A one-dimensional cluster A₃B₂ with contact forces

The real line holds three bosons A of mass 1 and two bosons B of mass 2. H = Σpᵢ²/2mᵢ + Σgᵢⱼδ(xᵢ − xⱼ) over ten pairs (ħ = 1), where g(AA) = −2, g(AB) = −2 and g(BB) = 1. Is A₃B₂ stable, and where is the bottom E of its spectrum?

Decimal bounds, including those on the margin of stability, are rounded outwards (lower ones down, upper ones up). Percentages come from the printed bounds.

A pair of reduced mass μ has the cusp exp(−κ|x|), with κ = −μg: κ(AA) = 2 × 1/2 = 1, κ(AB) = 2 × 2/3 = 4/3 and κ(BB) = −1 × 1 = −1. So A₂ is bound at −½ × 1 × 2 = −1 and AB is bound at −½ × 4/3 × 2 = −4/3.

Hall–Post: the internal kinetic energy is the sum of the pairs' relative ones with weights (mᵢ + mⱼ)/7, and each weight divides that pair's energy. Dropping the BB repulsion leaves E ≥ −3 × 1/(2/7) − 6 × (4/3)/(3/7) = −175/6 ≥ −29.1667.

Barta: E is at least the least Hψ/ψ of any positive ψ. The product ψ of the ten cusps cancels every δ, and decays in each gap at the rate a = Σκ of the pairs spanning it. With vᵢ = −∂ᵢ ln ψ/mᵢ, the six orderings up to reflection have
ordering | a | v | Hψ/ψ = −Σ½mv² | probability
AAABB | 14/3, 22/3, 8, 3 | −14/3, −8/3, −2/3, 5/2, 3/2 | −98/9 − 32/9 − 2/9 − 25/4 − 9/4 = −139/6 | 0.1169
AABAB | 14/3, 22/3, 5, 3 | −14/3, −8/3, 7/6, 2, 3/2 | −98/9 − 32/9 − 49/36 − 2 − 9/4 = −361/18 | 0.1870
AABBA | 14/3, 22/3, 5, 14/3 | −14/3, −8/3, 7/6, 1/6, 14/3 | −98/9 − 32/9 − 49/36 − 1/36 − 98/9 = −481/18 | 0.1202
ABAAB | 14/3, 5, 5, 3 | −14/3, −1/6, 0, 2, 3/2 | −98/9 − 1/36 − 2 − 9/4 = −91/6 | 0.2743
ABABA | 14/3, 5, 5, 14/3 | −14/3, −1/6, 0, 1/6, 14/3 | −98/9 − 1/36 − 1/36 − 98/9 = −131/6 | 0.0882
BAAAB | 3, 5, 5, 3 | −3/2, −2, 0, 2, 3/2 | −9/4 − 2 − 2 − 9/4 = −17/2 | 0.2134
The least value, in AABBA, proves E ≥ −481/18 ≥ −26.7223. The probabilities go as 1/Πa, halved for ABABA and BAAAB with no separate mirror image, and averaging with their unrounded values gives E ≤ −17.5710.

The v need not be a gradient. Squaring ∂ᵢ + mᵢvᵢ proves E ≥ −max Σ½mv² whenever the separation speeds of two neighbours, before and after their exchange, add up to at least −2g: 4 for AA, 4 for AB and −2 for BB. The optimum rounds to this, with v reversed and negated in mirror images.
ordering | v | Σ½mv²
AAABB | −4.37, −2.37, −0.37, 2.27, 1.27 | 19.19115
AABAB | −4.45, −2.45, 0.44, 1.8, 2.1 | 19.1261
AABBA | −4.11, −2.11, 1.11, 0.11, 3.81 | 19.17435
ABAAB | −4.43, −1.18, −0.07, 1.93, 2.48 | 19.22015
ABABA | −4.23, −0.78, 0, 0.78, 4.23 | 19.1097
BAAAB | −2.75, −2, 0, 2, 2.75 | 19.125
In AABBA, for instance, AA has 2 × 2 = 4, AB has 3.22 + 0.78 = 4 with ABABA, BB has 2 × (−1) = −2 and BA has 3.7 + 0.3 = 4 with AABAB. Hence E ≥ −19.22015.

For an upper bound, let the rate in a gap depend freely on the two groups that it separates: a = 4.4 for A–A₂B₂, 4.1 for B–A₃B, 7 for A₂–AB₂, 5.9 for AB–A₂B and 7.8 for B₂–A₃.
ordering | probability, rounded to sum to 1 | v | Σ½mv² | contacts Σga
AAABB | 0.1494 | −4.4, −2.6, −0.8, 1.85, 2.05 | 21.01 | −8.8 − 14 − 15.6 + 4.1 = −34.3
AABAB | 0.1975 | −4.4, −2.6, 0.55, 1.8, 2.05 | 19.19 | −8.8 − 14 − 11.8 − 8.2 = −42.8
AABBA | 0.1840 | −4.4, −2.6, 0.55, 0.75, 4.4 | 23.61 | −8.8 − 14 + 5.9 − 8.8 = −25.7
ABAAB | 0.2343 | −4.4, −0.75, 0, 1.8, 2.05 | 16.07 | −8.8 − 11.8 − 11.8 − 8.2 = −40.6
ABABA | 0.1091 | −4.4, −0.75, 0, 0.75, 4.4 | 20.49 | −8.8 − 11.8 − 11.8 − 8.8 = −41.2
BAAAB | 0.1257 | −2.05, −1.8, 0, 1.8, 2.05 | 11.65 | −8.2 − 11.8 − 11.8 − 8.2 = −40
The unrounded entries give E ≤ −18.6085, and sums of 3, 8 and 24 such functions, with identical particles told apart and then symmetrized, give −18.6555, −18.8059 and −18.8228 (7.5 s).

Against E ≤ −18.8228, relative gaps are 55% for Hall–Post, 42% for Barta and 1.8% for the unrounded v, whose bound is −19.1651 (20 ms). Dropping the BB repulsion lowers that to −20.782. Uncertified, the optimum's multipliers (and the trial state) give probability 0.204 (0.226) to ABAAB, 0.201 (0.205) to AABAB and 0.222 (0.193) to AABBA, the trial state's three likeliest orderings, while ⟨δ⟩ is 2.11 (2.09) for AA, 2.25 (2.22) for AB and 1.33 (1.57) for BB.

The same bound on the fragments gives thresholds of at least −11.6649 for B + A₃B, at least −8.6239 for A + A₂B₂, at least −6.2224 for AB + A₂B, −4 for B₂ + A₃ and at least −3.6894 for A₂ + AB₂. So A₃B₂ is stable, by at least 7.1579, or about 38% of |E|.